16 strictly correlated dipoles in a Gaussian dot

In the continuous plane, 16 dipoles have a density ρ ∝ exp(−r²). Pairs at distance d repel with w = 1/d³. V is the least mean repulsion of any plan, a joint distribution of the 16 positions with density ρ.

Bounds on V are rounded outwards (lower ones down, upper ones up), and percentages come from the printed numbers unless stated otherwise.

A first bound uses only ∫r²ρ = 16·1 = 16. As Σ_{i<j} d² = 16Σ|r_i|² − |Σr_i|², the mean d² of the 120 pairs is at most (2/15)·16 ≈ 2.13, and since w is falling and convex in d², V is at least 120 times w at that d²: V ≥ 38.

Upper bounds. The mean number N(r) within r is 1, 2, … at r = 0.254, 0.365, 0.456, 0.536, 0.612, 0.686, 0.759, 0.833, 0.909, 0.990, 1.08, 1.18, 1.29, 1.44, 1.67. Cut ρ into 1600 thin annuli of equal weight, deal them into 100 equally likely configurations, optimize each one's angles and rotate it at random. Placing dipoles at N(r) = t, 1 + t, 2 + t, … for 0 < t < 1 gives V ≤ 194.01, the zigzag t, 2 − t, 2 + t, 4 − t, 4 + t, … gives 191.11, and annealing the deal gives 189.16 (7 s).

Lower bounds. Suppose w ≥ g = u(r) + u(r′) + Σ_{l≤L} K_l(r, r′) cos lθ at all radii and mutual angles θ, where each kernel K_l is positive semidefinite. Summed over all pairs and self-pairs, its term is a sum of squared multipole moments, which average at least those of ρ (zero for l > 0). So V ≥ 15∫ρu + ½∬ρρK₀ − ½Σ∫ρK_l(r, r). A semidefinite program finds g in 20 radial splines, and interval arithmetic checks it everywhere, lowering it slightly where needed. Gaps to the best plan are relative to its repulsion:
L | unknowns | V ≥ | gap | time | g at r = r′ = 0.83
0 | 210 | 59.34 | 69% | 5 s | 0.219
1 | 420 | 113.90 | 40% | 11 s | 0.606 + 0.701 cos θ
2 | 630 | 149.59 | 21% | 9 s | 1.157 + 1.693 cos θ + 0.754 cos 2θ
3 | 840 | 171.09 | 9.6% | 11 s | 1.806 + 2.822 cos θ + 1.680 cos 2θ + 0.656 cos 3θ
4 | 1050 | 181.44 | 4.1% | 15 s | 2.442 + 3.919 cos θ + 2.536 cos 2θ + 1.333 cos 3θ + 0.493 cos 4θ
6 | 1470 | 187.35 | 0.96% | 24 s | 3.258 + 5.293 cos θ + 3.683 cos 2θ + 2.242 cos 3θ + 1.174 cos 4θ + 0.495 cos 5θ + 0.134 cos 6θ
8 | 1890 | 187.50 | 0.88% | 35 s | 3.332 + 5.413 cos θ + 3.788 cos 2θ + 2.338 cos 3θ + 1.256 cos 4θ + 0.561 cos 5θ + 0.185 cos 6θ + 0.033 cos 7θ + 0.002 cos 8θ
12 | 2730 | 187.56 | 0.85% | 78 s | 3.344 + 5.431 cos θ + 3.788 cos 2θ + 2.342 cos 3θ + 1.262 cos 4θ + 0.570 cos 5θ + 0.195 cos 6θ + 0.037 cos 7θ + 0.004 cos 8θ + 0.004 cos 9θ + 0.013 cos 10θ + 0.009 cos 11θ + 0.005 cos 12θ

So 187.56 ≤ V ≤ 189.16. What follows is uncertified. In the best plan, multipole fluctuations account for 5% of the unrounded gap (l = 0), 7% (l = 1), 10% (l = 2), 4% (l = 3), 2% (l = 4), 3% (l = 5) and 2% (l = 7). The rest is any other l, w − g on the plan's pairs, and discretization.

The bound's derivative approximates the Kantorovich potential v = δV/δρ; a trap −v would balance the repulsion. The last three columns are averages over the best plan, for a dipole at r and for the count within r:
r | N(r) | ρ | v − v(2.1) | outward force | distance to nearest neighbour | count's variance
0.11 | 0.19 | 5.0 | 73.4 | 30 | 0.46 | 0.2
0.2 | 0.63 | 4.9 | 70.4 | 50 | 0.45 | 0.2
0.39 | 2.26 | 4.4 | 59.5 | 74 | 0.48 | 0.5
0.53 | 3.92 | 3.8 | 49.2 | 78 | 0.51 | 0.4
0.65 | 5.51 | 3.3 | 40.1 | 75 | 0.52 | 0.9
0.77 | 7.16 | 2.8 | 31.6 | 67 | 0.55 | 0.3
0.9 | 8.88 | 2.3 | 23.5 | 55 | 0.58 | 0.7
1 | 10.11 | 1.9 | 18.4 | 46 | 0.62 | 0.8
1.2 | 12.21 | 1.2 | 10.8 | 30 | 0.70 | 0.7
1.4 | 13.75 | 0.72 | 6.11 | 18 | 0.79 | 1.2
1.8 | 15.37 | 0.20 | 1.48 | 7.0 | 1.0 | 0.5
2.1 | 15.81 | 0.062 | 0 | 3.5 | 1.2 | 0.2

How closely the rounded series for g follow w at r = r′ = 0.83 (rounded and not yet lowered, they can slightly exceed it):
θ | w | L = 1 | L = 2 | L = 4 | L = 12
15° | 98.307 | 1.283 | 3.445 | 9.613 | 14.266
30° | 12.609 | 1.213 | 3.000 | 6.857 | 8.607
45° | 3.901 | 1.102 | 2.354 | 3.778 | 3.885
60° | 1.749 | 0.957 | 1.627 | 1.554 | 1.688
75° | 0.969 | 0.787 | 0.942 | 0.564 | 0.964
90° | 0.618 | 0.606 | 0.403 | 0.399 | 0.619
105° | 0.438 | 0.425 | 0.066 | 0.421 | 0.434
120° | 0.337 | 0.256 | −0.067 | 0.301 | 0.333
150° | 0.243 | −0.001 | 0.068 | 0.070 | 0.236
180° | 0.219 | −0.095 | 0.218 | 0.219 | 0.218

Each program's dual is a relaxed pair distribution. In any plan 16 + 2⟨Σ_{i<j} cos lθ⟩ is a mean square, but these distributions need to keep it nonnegative only for l ≤ L:
l | L = 1 | L = 2 | L = 4 | L = 12 | plan
1 | 0.1 | 0.2 | 0.03 | 0.03 | 0.2
2 | −215 | 0.5 | 2.0 | 2.2 | 1.3
3 | 57 | −198 | 0.4 | 1.8 | 2.1
4 | 232 | 75 | 7 | 1.0 | 1.2
5 | −51 | 30 | −143 | 11 | 10
6 | −173 | 189 | 91 | 10 | 9